An electron in a layer with an electric field, a magnetic field and a Neumann wall: local-energy bounds

In effective atomic units, H = −½ d²/dz² + 10z + 2z² acts in the 1D continuum region 0 < z < 1, with ψ = 0 at z = 0 and ∂ψ/∂z = 0 at z = 1. The electric force is 10, towards the left wall. A magnetic field B = 2 lies in the plane of the walls, and the momentum along them centres its parabola at z = 0. Bound E, the lowest level, from both sides.

Bounds, including intermediate ones, are rounded outwards (lower ones down, upper ones up). Gaps and shortfalls come from the printed numbers.

Since 10z + 2z² ≥ 0, and the lowest level without it is at least 1.233, E ≥ 1.233.

Put z = x and write ψ = f(x). On 0 < x < 1,
  Hf = [−f″ + (20x + 4x²)f]/2.
The boundary conditions are f(0) = 0 and f′(1) = 0. If f > 0 inside, E lies between the extremes of the local energy e = Hf/f (Barta). For e to stay finite, f needs f″(0) = 0.

For f = a₀ + a₁x + a₂x² + a₃x³ that means a₀ = 0, a₂ = 0 and a₁ + 2a₂ + 3a₃ = 0, so f = 3x − x³ = x(3 − x²). Then e = (3 + 30x + 6x² − 10x³ − 2x⁴)/(3 − x²), which is least at x = 0 and greatest at x = 1, so 1 ≤ E ≤ 13.5.

Degree 4 allows:
  f = x(3 − 5x² + 3x³) = 3x − 5x³ + 3x⁴,
  f′ = 3 − 15x² + 12x³,
  f″ = −30x + 36x²,
  2·Hf = 30x + 24x² + 12x³ − 100x⁴ + 40x⁵ + 12x⁶,
  e = (15 + 12x + 6x² − 50x³ + 20x⁴ + 6x⁵)/(3 − 5x² + 3x³).
Expand both polynomials in x^j(1 − x)^(5 − j):
j | numerator | denominator | ratio
0 | 15 | 3 | 5.00
1 | 87 | 15 | 5.80
2 | 204 | 25 | 8.16
3 | 190 | 18 | 10.56
4 | 61 | 6 | 10.17
5 | 9 | 1 | 9.00
The denominators are positive, so f has no other zero and e is a weighted mean of the ratios. Rows 0 and 3 prove 5.00 ≤ E ≤ 10.56.

Degree 8 does better:
  f = x(9 − 26x² + 15x³ + 29x⁴ − 43x⁵ + 22x⁶ − 4x⁷) = 9x − 26x³ + 15x⁴ + 29x⁵ − 43x⁶ + 22x⁷ − 4x⁸,
  f′ = 9 − 78x² + 60x³ + 145x⁴ − 258x⁵ + 154x⁶ − 32x⁷,
  f″ = −156x + 180x² + 580x³ − 1290x⁴ + 924x⁵ − 224x⁶,
  2·Hf = 156x − 544x³ + 770x⁴ − 728x⁵ + 864x⁶ − 744x⁷ + 268x⁸ + 8x⁹ − 16x¹⁰,
  e = (78 − 272x² + 385x³ − 364x⁴ + 432x⁵ − 372x⁶ + 134x⁷ + 4x⁸ − 8x⁹)/(9 − 26x² + 15x³ + 29x⁴ − 43x⁵ + 22x⁶ − 4x⁷).
Expand both polynomials in x^j(1 − x)^(9 − j):
j | numerator | denominator | ratio
0 | 78 | 9 | 8.667
1 | 702 | 81 | 8.667
2 | 2536 | 298 | 8.510
3 | 5033 | 589 | 8.545
4 | 6062 | 707 | 8.574
5 | 4695 | 551 | 8.521
6 | 2448 | 286 | 8.559
7 | 841 | 97 | 8.670
8 | 172 | 20 | 8.600
9 | 17 | 2 | 8.500
Rows 9 and 7, rounded outwards, prove 8.500 ≤ E ≤ 8.671.

The next level is Δ ≈ 8.91 higher. Polynomials fitted to flatten e about a numerical solution's energy, checked exactly, give:
degree | lower | upper | gap/Δ | seconds
5 | 8.23 | 8.93 | 0.079 | 0.01
7 | 8.519 | 8.610 | 0.010 | 0.01
9 | 8.5657 | 8.5714 | 6.4e-4 | 0.01
11 | 8.568497 | 8.568589 | 1.0e-5 | 0.02
14 | 8.56854240 | 8.56854276 | 4.0e-8 | 0.03

At E ≈ 8.569 the eigenfunction's series begins x − 2.86x³ + 1.67x⁴ + 2.65x⁵, and f/9 begins x − 2.89x³ + 1.67x⁴ + 3.22x⁵. The printed f of degree 8 has ⟨z⟩ ≈ 0.5738, against 0.5739 for the eigenfunction (both uncertified). Its bounds are 0.019 Δ apart, while its mean energy is only 6.6e-7 Δ above E (from unrounded values). The comparison bound falls short of the best upper bound by 0.82 Δ (potential's minimum).

The lowest level of H + gz is concave in g, with slope ⟨z⟩. Local-energy bounds put it above 8.62587 at g = 0.1, above 8.51109 at g = −0.1 and below 8.56855 at g = 0. The two chords give 0.5732 ≤ ⟨z⟩ ≤ 0.5746.